Relaxation rate of a birth–death process with pairwise autocatalysis

A count n = 0, 1, 2, … rises by one at rate b(n) = 16 + 0.1n(n − 1) (inflow + pairwise autocatalysis) and falls by one at rate d(n) = 3n + 0.5n(n − 1) (decay + pairwise competition). Bound the generator's gap Δ, with no cut-off on n.

Bounds are rounded outwards (lower ones down, upper ones up), and the constant B in Hardy's inequality is rounded up. Percentages come from the printed bounds.

For any observable f, the differences f(n+1) − f(n) decay under a tridiagonal matrix whose row n is −d(n), a(n) = b(n) + d(n+1), −b(n+1). Constants drop out, so its lowest level is Δ. A positive trial vector with successive ratios v(n) gives Chen's Barta-type bound Δ ≥ inf κ(n), κ = a(n) − d(n)/v(n−1) − b(n+1)v(n).
With v = 1, κ = 0.8n + 3, and runs 3, 3.8, 4.6, 5.4, 6.2, 7, …. Its least value is at n = 0, so Δ ≥ 3.

From π(n+1)/π(n) = b(n)/d(n+1), the equilibrium π runs 0.014, 0.076, 0.173, 0.234, 0.216, 0.148, 0.081, 0.037, 0.014, 0.0049, …, with median 4. Hardy's inequality gives Δ ≥ 1/(4B), where B is the largest product of a tail's probability and the resistance Σ1/(πb) between it and the median. From the unrounded π, the largest on each side are 0.263 × 0.614 for n ≤ 2 and 0.139 × 0.644 for n ≥ 6. So Δ ≥ 1/(4 × 0.162) ≥ 1.54.

To force κ ≥ x, take p(n) = b(n+1)v(n) from the pivots p(n) = a(n) − x − b(n)d(n)/p(n−1):
n | b | d | a | p at x = 5.6, rounded down | at 5.7, up
0 | 16 | 0 | 19 | 13.4 | 13.3
1 | 16 | 3 | 23 | 13.81 | 13.7
2 | 16.2 | 7 | 28.2 | 14.38 | 14.23
3 | 16.6 | 12 | 34.6 | 15.14 | 14.91
4 | 17.2 | 18 | 42.2 | 16.15 | 15.74
5 | 18 | 25 | 51 | 17.53 | 16.72
6 | 19 | 33 | 61 | 19.63 | 17.8
7 | 20.2 | 42 | 72.2 | 23.38 | 18.84
8 | 21.6 | 52 | 84.6 | – | 19.29
9 | 23.2 | 63 | 98.2 | – | 16.74
10 | 25 | 75 | 113 | – | −4.707
As p(7) ≥ b(8), continue with v = 1. Then κ(8 + j) − 5.6 ≥ 0.8j + 3.8 ≥ 0, so Δ ≥ 5.6. The pivot −4.707 shows that a finite block has a level at or below 5.7, so Δ ≤ 5.7.

The same two tests, with x optimized:
pivots kept | tail v | Δ ≥ | Δ ≤ | width over the best upper bound | seconds
2 | 1 | 3.66 | 13.8 | 178% | 0.02
4 | 1 | 4.77 | 8.72 | 69% | 0.03
6 | 1 | 5.42 | 6.60 | 21% | 0.02
9 | 1 | 5.670 | 5.757 | 1.5% | 0.02
11 | 1 | 5.6832 | 5.6921 | 0.16% | 0.02
13 | 1 | 5.68431 | 5.68498 | 0.012% | 0.02
15 | 1 | 5.68438 | 5.68443 | <0.001% | 0.02

So 5.68438 ≤ Δ ≤ 5.68443, a width of under 0.001% of the upper bound. Hardy reaches 27% of that bound, and v = 1 reaches 53%. The test function n has ⟨b⟩/Var n ≈ 17.3/2.95, about 1.03 times that bound (uncertified).